Ground-state conditions on ⟨Z⟩ for the spin-1/2 XXZ model in a field on the stacked ruby lattice, J = (1, 1, 1), Δ = −0.25, h = 2.5

Spins 1/2 with Pauli matrices X, Y, Z sit on the infinite stacked ruby lattice (identical layers directly above each other). Its 3D cell has six sites (A1 to A6), and A4(0,1,0) is A4 shifted by (0,1,0) cells. Each cell's 18 bonds form three symmetry classes:
class 1, J₁ = 1: A1–A3, A1–A6, A2–A4, A2–A5, A3–A6, A4–A5 (in a layer, making triangles)
class 2, J₂ = 1: A1–A2, A1–A4(0,1,0), A2–A3(−1,0,0), A3–A5(0,1,0), A4–A6(−1,0,0), A5–A6 (in a layer, making hexagons)
class 3, J₃ = 1: A1–A1(0,0,1), A2–A2(0,0,1), A3–A3(0,0,1), A4–A4(0,0,1), A5–A5(0,0,1), A6–A6(0,0,1) (between layers, making chains)
H = Σ J (XᵢXⱼ + YᵢYⱼ + Δ ZᵢZⱼ) − h Σ Zᵢ counts each bond once, with Δ = −0.25 and h = 2.5. Bound m, the mean of ⟨Z⟩ over the sites, from both sides, for every periodic state that has the least energy per site, e.

Bounds and ranges are rounded outwards (lower ends down, upper ends up). Widths and percentages come from the printed numbers.

Let t₁, t₂, t₃ be the means of ⟨XX + YY⟩ over each class, z₁, z₂, z₃ those of ⟨ZZ⟩ over each class and m that of ⟨Z⟩ over the sites. Then e = t₁ + t₂ + t₃ − 0.25 z₁ − 0.25 z₂ − 0.25 z₃ − 2.5 m. Averaged over spin rotations about z, a bond has ⟨XX⟩ = ⟨YY⟩ = t/2. A ground state is stationary, ⟨[H, O]⟩ = 0 for any local O. It is also stable, ⟨P†[H, P]⟩ ≥ 0, as no local operator P can lower its energy (Bratteli–Kishimoto–Robinson). Both conditions are linear in the state, so they survive averaging over symmetries.

Call A1 site 0 and its neighbours A3, A6, A2, A4(0,1,0), A1(0,0,1), A1(0,0,−1) sites 1 to 6. Then
  [H, X₀]/2i = −2.5 Y₀ − 0.25 Y₀Z₁ − 0.25 Y₀Z₂ − 0.25 Y₀Z₃ − 0.25 Y₀Z₄ − 0.25 Y₀Z₅ − 0.25 Y₀Z₆ − Z₀Y₁ − Z₀Y₂ − Z₀Y₃ − Z₀Y₄ − Z₀Y₅ − Z₀Y₆
  [H, Y₀]/2i = 2.5 X₀ + 0.25 X₀Z₁ + 0.25 X₀Z₂ + 0.25 X₀Z₃ + 0.25 X₀Z₄ + 0.25 X₀Z₅ + 0.25 X₀Z₆ + Z₀X₁ + Z₀X₂ + Z₀X₃ + Z₀X₄ + Z₀X₅ + Z₀X₆
For P = aX₀ + ibY₀, stability reads a²(2.5 m + 0.5 z₁ + 0.5 z₂ + 0.5 z₃ − t₁ − t₂ − t₃) + 2ab(−2.5 − 1.5 m) + b²(2.5 m + 0.5 z₁ + 0.5 z₂ + 0.5 z₃ − t₁ − t₂ − t₃) ≥ 0 for all real a and b. In particular a = ±b gives 2m + z₁ + z₂ + z₃ − 2t₁ − 2t₂ − 2t₃ − 5 ≥ 0 and 8m + z₁ + z₂ + z₃ − 2t₁ − 2t₂ − 2t₃ + 5 ≥ 0.

Any state bounds e from above. These repeat a unit along the given cell vectors, perhaps with commuting or disjoint gates on top, so that interval arithmetic can evaluate them on the infinite lattice.
optimized unit | repeated by | e ≤
24 unentangled spins | (1,0,1) (1,−2,0) (0,0,2) | −3.3678
twelve spins with 36 commuting gates exp(−iθSᶻSᶻ), one a bond, in local axes | (1,0,0) (0,1,1) (0,0,2) | −3.3584
two 12-site clusters | (1,0,1) (1,−2,0) (0,0,2) | −3.3757
two 12-site clusters joined by six 4-site gates | (1,0,1) (1,−2,0) (0,0,2) | −3.3819

The matrix ⟨P†Q⟩ over any list of operators is positive semidefinite in every state. A ground state averaged over symmetries keeps its energy, so entries can be equated under translations and 24 point operations, and many vanish or coincide by spin symmetries and time reversal. Optimizing over the remaining entries, or moments, is a semidefinite program, whose dual certificate is verified in interval arithmetic. The list is centred on A1, with 1 included, and reach is the sum of an operator's sites' distances from the centre, in bonds. This positivity uses X, Y, Z to reach 2 (75); H's own bond strings to reach 2 (21); other Pauli strings on bonds to reach 2 (42); products of spins two steps apart to reach 2 (288). Stability uses X, Y, Z to reach 1 (21); bond strings to reach 1 (54). The equations come from those short products O of two listed operators whose commutator needs no new moment. Each row minimizes and maximizes m, and also e where no trial energy is assumed.
row | constraints | moments | equations | m | width, of the possible 2 | e | seconds for m
1 | positivity, and e at most the unentangled state's | 1291 | 0 | 0.408 to 0.878 | 24% | ≥ −3.4639 | 5
2 | positivity, and e at most the best trial state's | 1291 | 0 | 0.426 to 0.861 | 22% | ≥ −3.4639 | 6
3 | positivity and stationarity, with no trial state | 1291 | 15 | −1.000 to 1.000 | 100% | −3.4639 to 3.7250 | 3
4 | row 3, and stability for P on one site | 1291 | 15 | −0.098 to 1.000 | 55% | −3.4639 to −2.4076 | 4
5 | row 3, and stability for sums of one-site operators | 1291 | 15 | 0.347 to 1.000 | 33% | −3.4639 to −2.8649 | 4
6 | row 5, with bond strings in those sums | 1291 | 15 | 0.496 to 1.000 | 25% | −3.4638 to −3.1962 | 5
7 | row 6 without stationarity | 1291 | 0 | 0.493 to 1.000 | 25% | −3.4639 to −3.1959 | 5
8 | row 6, and e at most the best trial state's | 1291 | 15 | 0.497 to 0.861 | 18% | ≥ −3.4638 | 5
9 | row 8 with longer lists | 3539 | 95 | 0.505 to 0.858 | 18% | ≥ −3.4622 | 49

Row 9 takes H's own bond strings to reach 4 (120) for positivity and X, Y, Z to reach 2 (75) for stability. The trial energy alone (row 2) leaves a window of 0.435, stability and stationarity alone (row 6) leave 0.504, and together (row 8) they leave 0.364. With no wavefunction at all, the conditions prove e ≤ −3.1962, which is weaker than even the unentangled state.

The rows' certificates aren't printed. Row 9 gives the best lower bound on e, and a trial state the best upper one. So −3.4622 ≤ e ≤ −3.3819, which is 0.0141 to 0.0944 below the unentangled state's −3.3678.
The result is 0.505 ≤ m ≤ 0.858, from row 9. The unentangled state has 0.738, and the best trial state has 0.712. Row 8 also bounds other symmetry-averaged means:
mean | proved range
t₁ | −0.407 to −0.130
t₂ | −0.838 to −0.276
t₃ | −0.838 to −0.276
XX on A1–A3(0,0,1) (2 steps apart) | 0.064 to 0.195
XX on A1–A5 (2 steps apart) | 0.059 to 0.252
XX on A1–A5(0,0,1) (3 steps apart) | −0.260 to −0.054

At other fields, row 6 needs no trial state to give:
h | m | e | width of e's range, relative to its lower end
1 | −0.078 to 1.000 | −2.8111 to −1.3236 | 53%
1.5 | 0.135 to 1.000 | −2.9622 to −1.9899 | 33%
2 | 0.321 to 1.000 | −3.1787 to −2.6143 | 18%
3 | 0.684 to 1.000 | −3.8209 to −3.7339 | 2.3%
4.5 | 0.999 to 1.000 | −5.2501 to −5.2499 | 0.0038%
The row for h = 3.5 is left out, as the solver stopped short there.